Bottom of the lowest band, from local energies, in a hexagonal lattice with space group P6₃

A particle in the infinite continuum has H = −∇² + V, where

V = −0.4 C₁ + 0.4 C₂ + 0.3 C₃
C₁ = [sin x − sin y − sin(x − y)] sin z
C₂ = [sin x − sin y − sin(x − y)] cos z
C₃ = [sin(2x − y) − sin(x − 2y) − sin(x + y)] sin z

The coordinates are the phases bᵢ·r of the cell's reciprocal basis, so ∇² = ∂x² + ∂x∂y + ∂y² + 0.5∂z², with energies in units of ħ²b₁²/2m. Reciprocal vectors G = (h, j, l) have integer entries, and |G|² = h² + hj + j² + 0.5l². Bound the least energy E₀, which is measured from V's mean.

Bounds and percentage ranges are rounded outwards (lower limits down, upper ones up). Percentages come from the printed numbers.

Term by term V ≥ −(0.4×3 + 0.4×3 + 0.3×3) = −3.3, and subdividing the cell proves V ≥ v = −1.47. To improve on E₀ ≥ −1.47, write H = (∇ + ∇S)†·(∇ + ∇S) + ε, with S real and periodic. Here ε = V + ∇²S − |∇S|² is the local energy of exp(−S). The first term is nonnegative and annihilates exp(−S), so min ε ≤ E₀ ≤ max ε (Barta).

Build S from C₁, C₂ and C₃. Each symmetrized wave C below has −∇²C = tC, so its coefficient in ∇Cᵢ·∇Cⱼ is that in CᵢCⱼ times (tᵢ + tⱼ − t)/2.

wave | t | size at most
C₁ | 1.5 | 3
C₂ | 1.5 | 3
C₃ | 3.5 | 3
C₄ = cos x + cos y + cos(x − y) | 1 | 3
C₅ = cos 2z | 2 | 1
C₆ = sin 2z | 2 | 1
C₇ = cos(2x − y) + cos(x − 2y) + cos(x + y) | 3 | 3
C₈ = [cos x + cos y + cos(x − y)] cos 2z | 3 | 3
C₉ = [cos x + cos y + cos(x − y)] sin 2z | 3 | 3
C₁₀ = cos 2x + cos 2y + cos(2x − 2y) | 4 | 3
C₁₁ = [cos(2x − y) + cos(x − 2y) + cos(x + y)] cos 2z | 5 | 3
C₁₂ = [cos(2x − y) + cos(x − 2y) + cos(x + y)] sin 2z | 5 | 3
C₁₃ = [cos 2x + cos 2y + cos(2x − 2y)] cos 2z | 6 | 3
C₁₄ = [cos 2x + cos 2y + cos(2x − 2y)] sin 2z | 6 | 3
C₁₅ = cos(3x − y) + cos(2x − 3y) + cos(x + 2y) | 7 | 3
C₁₆ = cos(3x − 2y) + cos(2x + y) + cos(x − 3y) | 7 | 3
C₁₇ = cos 3x + cos 3y + cos(3x − 3y) | 9 | 3
C₁₈ = [cos(3x − y) + cos(2x − 3y) + cos(x + 2y)] cos 2z | 9 | 3
C₁₉ = [cos(3x − y) + cos(2x − 3y) + cos(x + 2y)] sin 2z | 9 | 3
C₂₀ = [cos(3x − 2y) + cos(2x + y) + cos(x − 3y)] cos 2z | 9 | 3
C₂₁ = [cos(3x − 2y) + cos(2x + y) + cos(x − 3y)] sin 2z | 9 | 3
C₂₂ = [cos 3x + cos 3y + cos(3x − 3y)] cos 2z | 11 | 3
C₂₃ = cos(4x − 2y) + cos(2x − 4y) + cos(2x + 2y) | 12 | 3
C₂₄ = [cos(4x − 2y) + cos(2x − 4y) + cos(2x + 2y)] cos 2z | 14 | 3

C₁² = 3/4 − (1/2) C₄ − (3/4) C₅ + (1/2) C₇ + (1/2) C₈ − (1/4) C₁₀ − (1/2) C₁₁ + (1/4) C₁₃, so |∇C₁|² = 9/8 − (1/2) C₄ − (3/8) C₅ + (1/8) C₁₀ + (1/2) C₁₁ − (3/8) C₁₃
C₁C₂ = (3/4) C₆ − (1/2) C₉ + (1/2) C₁₂ − (1/4) C₁₄, so ∇C₁·∇C₂ = (3/8) C₆ − (1/2) C₁₂ + (3/8) C₁₄
C₁C₃ = −(1/4) C₁₅ + (1/4) C₁₆ + (1/4) C₁₈ − (1/4) C₂₀, so ∇C₁·∇C₃ = (1/4) C₁₅ − (1/4) C₁₆ − (1/2) C₁₈ + (1/2) C₂₀
C₂² = 3/4 − (1/2) C₄ + (3/4) C₅ + (1/2) C₇ − (1/2) C₈ − (1/4) C₁₀ + (1/2) C₁₁ − (1/4) C₁₃, so |∇C₂|² = 9/8 − (1/2) C₄ + (3/8) C₅ + (1/8) C₁₀ − (1/2) C₁₁ + (3/8) C₁₃
C₂C₃ = −(1/4) C₁₉ + (1/4) C₂₁, so ∇C₂·∇C₃ = (1/2) C₁₉ − (1/2) C₂₁
C₃² = 3/4 − (3/4) C₅ − (1/2) C₇ + (1/2) C₁₁ + (1/2) C₁₇ − (1/2) C₂₂ − (1/4) C₂₃ + (1/4) C₂₄, so |∇C₃|² = 21/8 − (15/8) C₅ − C₇ + (1/2) C₁₁ − (1/2) C₁₇ + C₂₂ + (5/8) C₂₃ − (7/8) C₂₄

For S = s₁C₁ + s₂C₂ + s₃C₃, ε has mean −1.125 s₁² − 1.125 s₂² − 2.625 s₃², and its terms include C₁ times −0.4 − 1.5 s₁, C₂ times 0.4 − 1.5 s₂ and C₃ times 0.3 − 3.5 s₃.

The coefficients −4/15, 4/15 and 3/35 would make ∇²S cancel V. Tuned for a term-by-term estimate, S = −0.26 C₁ + 0.26 C₂ + 0.085 C₃ gives
ε = −0.171065625 − 0.01 C₁ + 0.01 C₂ + 0.0025 C₃ + 0.0676 C₄ + 0.013546875 C₅ + 0.0507 C₆ + 0.007225 C₇ − 0.0169 C₁₀ − 0.0036125 C₁₁ − 0.0676 C₁₂ + 0.0507 C₁₄ + 0.01105 C₁₅ − 0.01105 C₁₆ + 0.0036125 C₁₇ − 0.0221 C₁₈ − 0.0221 C₁₉ + 0.0221 C₂₀ + 0.0221 C₂₁ − 0.007225 C₂₂ − 0.004515625 C₂₃ + 0.006321875 C₂₄.
The waves add up to at most 1.1692 in size, so E₀ ≥ −1.341.

Tuned for the true minimum, S = −0.2 C₁ + 0.2 C₂ + 0.064 C₃ gives
ε = −0.100752 − 0.1 C₁ + 0.1 C₂ + 0.076 C₃ + 0.04 C₄ + 0.00768 C₅ + 0.03 C₆ + 0.004096 C₇ − 0.01 C₁₀ − 0.002048 C₁₁ − 0.04 C₁₂ + 0.03 C₁₄ + 0.0064 C₁₅ − 0.0064 C₁₆ + 0.002048 C₁₇ − 0.0128 C₁₈ − 0.0128 C₁₉ + 0.0128 C₂₀ + 0.0128 C₂₁ − 0.004096 C₂₂ − 0.00256 C₂₃ + 0.003584 C₂₄.
Subdivision proves −0.436 ≤ ε ≤ 0.37 everywhere.

Since min ε is concave in S, it can be maximized numerically, and then proved by subdivision. The listed waves join S in order of their terms' sizes in the last ε above. The shortfall is measured from the upper end of −0.1905 ≤ E₀ ≤ −0.1904, which Ritz's method and a Schur complement give in 472 fully symmetric functions (the ground state is positive, so it has that symmetry).

waves in S | rounded coefficients of C₁, C₂, C₃ | E₀ ≥ | relative shortfall | time
C₁, C₂ and C₃ | −0.21, 0.19, 0.064 | −0.436 | 129% | 0.1 s
+ C₄, C₁₂ | −0.22, 0.21, 0.063 | −0.349 | 83% | 0.4 s
+ C₁₄, C₁₈, C₁₉ | −0.24, 0.23, 0.068 | −0.319 | 68% | 0.4 s
+ C₆, C₁₀, C₁₅, C₂₀, C₂₁ | −0.25, 0.24, 0.073 | −0.267 | 40% | 3.2 s
+ C₅, C₇, C₈, C₉, C₁₁, C₁₃, C₁₆, C₁₇, C₂₂, C₂₃, C₂₄ | −0.25, 0.25, 0.080 | −0.235 | 23% | 0.9 s

Add one wave to C₁, C₂ and C₃ and optimize again, for six of the 21 others. C₄ with a rounded coefficient of 0.074 gives E₀ ≥ −0.379 (removing 23% of the shortfall), C₁₂ with −0.011 gives −0.404 (13%), C₁₄ with 0.0078 gives −0.373 (26%) and C₁₉ with −0.0036 gives −0.415 (8.6%). C₁₈ and C₂₀ each remove little or nothing.

Second-order perturbation theory gives −0.4²×(3/4)/1.5 − 0.4²×(3/4)/1.5 − 0.3²×(3/4)/3.5 ≈ −0.1793, which is provably too high, by 5.8% to 5.9% of |E₀|.